A parabolic quantum dot with Rashba coupling in a magnetic field

An electron in the continuum plane has H = ½π² + 18r² + 0.25(σ_xπ_y − σ_yπ_x), with π = p + 1.75(−y, x) for a field B = 3.5, Pauli matrices σ and ħ = m = e = 1. Enclose E, the lowest level with J = L_z + σ_z/2 = 1/2.

Bounds, including intermediate ones, are rounded outwards (lower ones down, upper ones up). Relative gaps and percentages come from the printed numbers.

The Fock–Darwin frequencies are Ω = √(36 + 3.0625) = 6.25 and Ω ± B/2 = 8 and 4.5. With n₊ and n₋ circular quanta, L_z = n₊ − n₋ and the energy is 6.25 + 8n₊ + 4.5n₋. The coupling raises n₊ while turning ↑ to ↓, with the squared element (0.25·8)²(n₊ + 1)/6.25 = 0.64(n₊ + 1), and raises n₋ while turning ↓ to ↑, with 0.2025(n₋ + 1). The sector is a chain with energies aᵢ and bonds bᵢ from i to i + 1:
i | n₊, n₋, spin | aᵢ | bᵢ²
0 | 0, 0, ↑ | 6.25 | 0.64
1 | 1, 0, ↓ | 14.25 | 0.2025
2 | 1, 1, ↑ | 18.75 | 1.28
3 | 2, 1, ↓ | 26.75 | 0.405
4 | 2, 2, ↑ | 31.25 | 1.92
5 | 3, 2, ↓ | 39.25 | 0.6075

Read as a gauge field, the coupling costs 0.0625, and the diamagnetic inequality gives H ≥ 6 − 0.0625 = 5.9375. Completing a square on each mode instead leaves 6.25 − 0.08 for ↑ and 6.25 − 0.045 for ↓, so H ≥ 6.17.

Cutting the chain gives upper bounds. For lower bounds, Cauchy–Schwarz trades each bond b of the tail for shifts −w and −b²/w of its two sites. If the tail then stays above ε, there are at most as many levels below ε as negative pivots dᵢ = aᵢ − ε − bᵢ²/dᵢ₊₁.

Keep 3 sites, with w alternating between 0.063 and 0.017 from b₂ on. Site 3 becomes 26.75 − 0.017 − 1.28/0.063 ≥ 6.41553968, and site 4 becomes 31.25 − 0.063 − 0.405/0.017 ≥ 7.36347058. Every two sites these rise by 2.3 and 0.59. At ε = 6.17062698:
  d₂ = 12.57937302 − 0.063 ≈ 12.516373
  d₁ = 8.07937302 − 0.2025/12.516373 ≈ 8.063194212
  d₀ = 0.07937302 − 0.64/8.063194212 ≈ 0.0000000094
With no negative pivots, E ≥ 6.17062698. The plain cut at ε = 6.17062778 has
  d₂ = 12.57937222
  d₁ = 8.07937222 − 0.2025/12.5793722 ≈ 8.0632744373
  d₀ = 0.07937222 − 0.64/8.0632744373 ≈ −0.00000000092
With one negative pivot, E ≤ 6.17062778.

Keep 4 sites, with w alternating between 0.017 and 0.059 from b₃ on. Site 4 becomes 31.25 − 0.059 − 0.405/0.017 ≥ 7.36747058823, and site 5 becomes 39.25 − 0.017 − 1.92/0.059 ≥ 6.69062711864. Every two sites these rise by 0.59 and 1.7. At ε = 6.17062699871:
  d₃ = 20.57937300129 − 0.017 ≈ 20.562373
  d₂ = 12.57937300129 − 1.28/20.562373 ≈ 12.517123377
  d₁ = 8.07937300129 − 0.2025/12.517123377 ≈ 8.06319516283
  d₀ = 0.07937300129 − 0.64/8.06319516283 ≈ 0.0000000000075
With no negative pivots, E ≥ 6.17062699871. The plain cut at ε = 6.17062699937 has
  d₃ = 20.57937300063
  d₂ = 12.57937300063 − 1.28/20.57937 ≈ 12.5171748
  d₁ = 8.07937300063 − 0.2025/12.5171748 ≈ 8.06319522863
  d₀ = 0.07937300063 − 0.64/8.06319522863 ≈ −0.0000000000047
With one negative pivot, E ≤ 6.17062699937.

In exact arithmetic, with gaps relative to the oscillator energy 6.25:
sites | first w | lower | upper | relative gap | seconds
1 | 0.08 | 6.169 | 6.251 | 0.013 | 0.03
2 | 0.017 | 6.17061 | 6.17079 | 2.9e-5 | 0.04
3 | 0.063 | 6.17062698 | 6.17062778 | 1.3e-7 | 0.04
4 | 0.017 | 6.17062699871 | 6.17062699937 | 1.1e-10 | 0.04

The eigenstate's weights on sites 0 to 3 are about 0.9902, 0.0097, 1.3e-5 and 3.8e-8 (uncertified). They give ⟨σ_z⟩ ≈ 0.981. Second-order perturbation theory from site 0 gives 6.25 − 0.64/8 ≈ 6.170000, which is below the best lower bound by 0.010% of 6.25.

The lowest level at six values of J:
J | without the coupling | lower | upper
3/2 | 14.25 | 14.09277 | 14.09278
1/2 | 6.25 | 6.17062 | 6.17063
−1/2 | 6.25 | 6.20493 | 6.20494
−3/2 | 10.75 | 10.66075 | 10.66076
−5/2 | 15.25 | 15.11740 | 15.11741
−7/2 | 19.75 | 19.57484 | 19.57485
Of these, J = 1/2 is the lowest. Any other J has n₊ ≥ 2 or n₋ ≥ 4, so its quanta carry at least 16. Completing squares with a share 0.05 of that energy absorbs the coupling, and leaves at least 6.25 + 0.95·16 + min(−0.08/0.05, −0.045/0.05) ≥ 19.850, so J = 1/2 is the ground state.